Interstitial ordering on the pyrochlore lattice, with V₁, V₂, V₃, V₃′ and V₄

The infinite pyrochlore lattice has sites (0,0,0), (1,1,0), (1,0,1), (0,1,1), repeated with periods (2,2,0), (2,0,2) and (0,2,2), with metric R² = x² + y² + z². Each site has an occupation n = 0 or 1, and H = Σ V nᵢnⱼ, counting each pair once, with couplings labelled by symmetry class. The particles model guest atoms in the octahedral sites of a spinel framework, ignoring any lower symmetry of the host.

class | R² | example | pairs per site
1 | 2 | (0,0,0) to (1,1,0) | 3
2 | 6 | (0,0,0) to (2,−1,1) | 6
3 | 8 | (0,0,0) to (−2,2,0), no site at its midpoint | 3
3′ | 8 | (0,0,0) to (2,2,0), a site at its midpoint | 3
4 | 10 | (0,0,0) to (−3,1,0) | 6

Bound the least energy per site E₀ at each filling θ from 0 to 1/3, for (V₁, V₂, V₃, V₃′, V₄) = (20, 2, 2, 1, 1) and (20, 2, −5, 4, 2).

With spatial averages θ = ⟨n⟩ and P = ⟨nᵢnⱼ⟩, the energy per site is E = 3V₁P₁ + 6V₂P₂ + 3V₃P₃ + 3V₃′P₃′ + 6V₄P₄. An inequality that holds in every state of a small cluster can be averaged over all the cluster's symmetry images. That makes it a linear constraint on these moments in any configuration, periodic or not. Below, a, b, c, … are the values on a cluster's sites, in order, and brackets give the classes of their pairs. Coexisting domains of two structures attain the chord between their points (θ, E). Kanamori's method proves a chord to be E₀ by writing E minus the chord as a sum of nonnegative terms.

For (20, 2, 2, 1, 1), E = 60P₁ + 12P₂ + 6P₃ + 3P₃′ + 6P₄. A search of periodic cells suggests these structures, with moments (θ, P₁, P₂, P₃, P₃′, P₄):
I: the empty lattice; (0, 0, 0, 0, 0, 0); E = 0
II: particles only where 3x − z ≡ 0 mod 12 (24-site cell); (1/12, 0, 0, 0, 0, 0); E = 0
III: particles only at (2,3,−3), (3,1,−2), (0,0,0), (2,3,1), (1,2,3), (0,0,4), (3,1,6), (1,2,7), with periods (4,0,0), (0,4,0), (0,0,12) (48-site cell); (1/6, 0, 1/24, 0, 0, 0); E = 1/2
IV: particles only at (0,0,0), (2,3,1), (3,1,2), (1,2,3), with periods (4,0,0), (0,4,0), (0,0,4) (16-site cell); (1/4, 0, 1/8, 0, 0, 0); E = 3/2
V: particles only at (2,2,−4), (0,1,−3), (2,3,−3), (1,3,−2), (3,0,−1), (0,0,0), (2,2,0), (0,1,1), (1,3,2), (3,0,3), (2,1,3), (2,2,4), (0,1,5), (0,2,6), (1,3,6), (3,0,7), with periods (4,0,0), (0,4,0), (0,0,12) (48-site cell); (1/3, 1/18, 11/72, 1/18, 1/18, 1/18); E = 6

Chord I–II is exact, as E = 60P₁ + 12P₂ + 6P₃ + 3P₃′ + 6P₄ ≥ 0.
On the 12-site cluster a (1,1,0), b (2,2,0), c (1,0,1), d (0,1,1), e (3,2,1), f (2,3,1), g (2,0,2), k (3,1,2), l (0,2,2), m (1,3,2), o (2,1,3), p (1,2,3), add these lines, whose means follow the arrows:
  −(a + b + c + d + e + f + g + k + l + m + o + p) → −12θ
  ab + ac + ad + be + bf + cd + cg + dl + ef + ek + fm + gk + go + ko + lm + lp + mp + op → 18P₁
  ae + af + ag + al + bc + bd + bk + bm + ck + cl + co + dg + dm + dp + eg + em + eo + fk + fl + fp + gp + kp + lo + mo → 24P₂
  ak + am + bg + bl + ce + cp + df + do + ep + fo + gl + km → 12P₃
  ao + ap + bo + bp + cf + cm + de + dk + el + fg + gm + kl → 12P₄
Over 2¹² states the least sum is −1, so L₁ = 1 − 12θ + 18P₁ + 24P₂ + 12P₃ + 12P₄ ≥ 0.
Chord II–III is exact, as E − (6θ − 1/2) = (1/2)L₁ + 51P₁ + 3P₃′ ≥ 0.
On the 8-site cluster a (2,1,−1), b (4,0,0), c (1,1,0), d (2,2,0), e (2,−1,1), f (1,0,1), g (4,1,1), k (2,0,2), add:
  −(a + b + c + d + e + f + g + k) → −8θ
  ac + ad + bg + cd + cf + ef + ek + fk → 8P₁
  ab + af + be + ce + ck + df + dg + gk → 8P₂
  ae + ag + bd + bk + dk + eg → 6P₃
  ak + bc + bf + cg + de + fg → 6P₄
Over 2⁸ states the least sum is −1, so L₂ = 1 − 8θ + 8P₁ + 8P₂ + 6P₃ + 6P₄ ≥ 0.
On a (2,1,−1), b (0,0,0), c (1,1,0), d (2,2,0), e (2,−1,1), f (1,0,1), g (0,1,1), k (2,0,2), add:
  −(a + b + c + d + e + f + g + k) → −8θ
  ac + ad + bc + bf + bg + cd + cf + cg + ef + ek + fg + fk → 12P₁
  ab + af + be + ce + ck + df + dg + gk → 8P₂
  ae + dk → 2P₃
  ag + bd + bk + eg → 4P₃′
  ak + de → 2P₄
Over 2⁸ states the least sum is −1, so L₃ = 1 − 8θ + 12P₁ + 8P₂ + 2P₃ + 4P₃′ + 2P₄ ≥ 0.
Chord III–IV is exact, as E − (12θ − 3/2) = (3/4)L₂ + (3/4)L₃ + 45P₁ ≥ 0.
On the regular tetrahedron a (0,0,0), b (1,1,0), c (1,0,1), d (0,1,1) [all pairs in class 1], the integer N = a+b+c+d has ⟨N⟩ = 4θ and ⟨N²⟩ = 4θ + 12P₁, so (N−1)(N−2) ≥ 0 gives L₄ = 1 − 4θ + 6P₁ ≥ 0.
On the sites of L₂, add:
  −2(a + b + c + d + e + f + g + k) → −16θ
  ac + ad + bg + cd + cf + ef + ek + fk → 8P₁
  ab + af + be + ce + ck + df + dg + gk → 8P₂
  ae + ag + bd + bk + dk + eg → 6P₃
  ak + bc + bf + cg + de + fg → 6P₄
Over 2⁸ states the least sum is −3, so L₅ = 3 − 16θ + 8P₁ + 8P₂ + 6P₃ + 6P₄ ≥ 0.
On the sites of L₃, add:
  −2(a + b + c + d + e + f + g + k) → −16θ
  ac + ad + bc + bf + bg + cd + cf + cg + ef + ek + fg + fk → 12P₁
  ab + af + be + ce + ck + df + dg + gk → 8P₂
  ae + dk → 2P₃
  ag + bd + bk + eg → 4P₃′
  ak + de → 2P₄
Over 2⁸ states the least sum is −3, so L₆ = 3 − 16θ + 12P₁ + 8P₂ + 2P₃ + 4P₃′ + 2P₄ ≥ 0.
Chord IV–V is exact, as E − (54θ − 12) = (15/2)L₄ + (3/4)L₅ + (3/4)L₆ ≥ 0.

So at chemical potential μ the ground state has θ = 1/12 for 0 < μ < 6, θ = 1/6 for 6 < μ < 12 and θ = 1/4 for 12 < μ < 54. A linear program at fixed θ also bounds E₀, starting from the range that the one-site moment leaves each term alone (Fréchet's inequalities). The table gives its bound at the θ of II, III, IV and V as larger clusters are admitted, and the worst gap there, relative to the 63/16 by which IV beats a random arrangement with the same θ, which has E = 87/16.

θ | 1/12 | 1/6 | 1/4 | 1/3 | gap
each term alone (Fréchet) | 0 | 0 | 0 | 0 | 152%
plus L on ≤ 4 sites | 0 | 0 | 0 | 10/3 | 68%
plus L on ≤ 8 sites | 0 | 1/2 | 3/2 | 6 | 0
plus L on ≤ 12 sites | 0 | 1/2 | 3/2 | 6 | 0

For (20, 2, −5, 4, 2), E = 60P₁ + 12P₂ − 15P₃ + 12P₃′ + 12P₄. The candidates are:
I: θ = 0, E = 0
VI: particles only where x + y − z ≡ 2 mod 8 (8-site cell); (1/8, 0, 0, 1/8, 0, 0); E = −15/8
VII: particles only where x + y − z ≡ 2 mod 4 (4-site cell); (1/4, 0, 0, 1/4, 1/4, 0); E = −3/4
VIII: particles only at (1,1,0), (0,1,1), (0,5,1), with periods (2,0,2), (0,2,2), (2,2,−4) (8-site cell); (3/8, 1/12, 1/12, 3/8, 1/4, 1/12); E = 35/8

On (0,0,0), (−2,2,0) [in class 3], L₇ = ⟨b(1−a)⟩ = θ − P₃ ≥ 0.
Chord I–VI is exact, as E + 15θ = 15L₇ + 60P₁ + 12P₂ + 12P₃′ + 12P₄ ≥ 0.
On a (2,1,−1), b (1,2,−1), c (0,0,0), d (1,1,0), e (2,2,0), f (2,−1,1), g (1,0,1), k (0,1,1), l (−1,2,1), m (1,−1,2), o (2,0,2), p (−1,1,2), r (0,2,2), add:
  −6(c + d + g + k) → −24θ
  6(ab + ad + bd + cd + cg + ck + dg + dk + fg + fm + gk + gm + kl + kp + lp) + 4(de + go + kr) → 102P₁
  3(ac + bc + cf + cl + cm + cp) + do + dr + eg + ek + gr + ko → 24P₂
  −2(eo + er + or) − 6(af + bl + mp) → −24P₃
  3(ak + bg + dm + dp + fk + gl) + 2(ce + co + cr) → 24P₃′
  3(ao + br + ef + el + mr + op) → 18P₄
Over 2¹³ states the least sum is −6, so L₈ = 1 − 4θ + 17P₁ + 4P₂ − 4P₃ + 4P₃′ + 3P₄ ≥ 0.
Chord VI–VII is exact, as E − (9θ − 3) = 3L₇ + 3L₈ + 9P₁ + 3P₄ ≥ 0.
On (3,−1,0), (0,0,0), (1,1,0) [bc in class 1; ac in 3; ab in 4], (a+b−c)(a+b−c−1) ≥ 0 gives L₉ = θ − P₁ − P₃ + P₄ ≥ 0.
On the tetrahedron a (0,0,0), b (−3,1,0), c (−3,0,1), d (0,1,1) [ad, bc in 1; ab, ac, bd, cd in 4], N = a+b+c+d has ⟨N⟩ = 4θ and ⟨N²⟩ = 4θ + 4P₁ + 8P₄, so (N−1)(N−2) ≥ 0 gives L₁₀ = 1 − 4θ + 2P₁ + 4P₄ ≥ 0.
On the sites of L₈, add:
  −2(e + o + r) − 3(a + b + f + l + m + p) − 12(c + d + g + k) → −72θ
  6(ab + cd + cg + ck + dg + dk + fm + gk + lp) + 3(ad + bd + fg + gm + kl + kp) + 2(de + go + kr) → 78P₁
  3(ac + ag + bc + bk + cf + cl + cm + cp + df + dl + gp + km) + 2(do + dr + eg + ek + gr + ko) → 48P₂
  −2(eo + er + or) − 6(af + bl + mp) → −24P₃
  3(ak + bg + dm + dp + fk + gl) + 2(ce + co + cr) → 24P₃′
  3(ao + br + ef + el + mr + op) → 18P₄
Over 2¹³ states the least sum is −18, so L₁₁ = 3 − 12θ + 13P₁ + 8P₂ − 4P₃ + 4P₃′ + 3P₄ ≥ 0.
On a cluster of 16 sites, optimized weights (not listed), checked on all 2¹⁶ states, give L₁₂ = 6 − 24θ + 41P₁ + 7P₂ − 8P₃ + 8P₃′ ≥ 0.
Chord VII–VIII is exact, as E − (41θ − 11) = 3L₉ + 2L₁₀ + (1/3)L₁₁ + (4/3)L₁₂ ≥ 0.
So θ = 1/8 for −15 < μ < 9 and θ = 1/4 for 9 < μ < 41.

The searches whose results were kept took 3 s.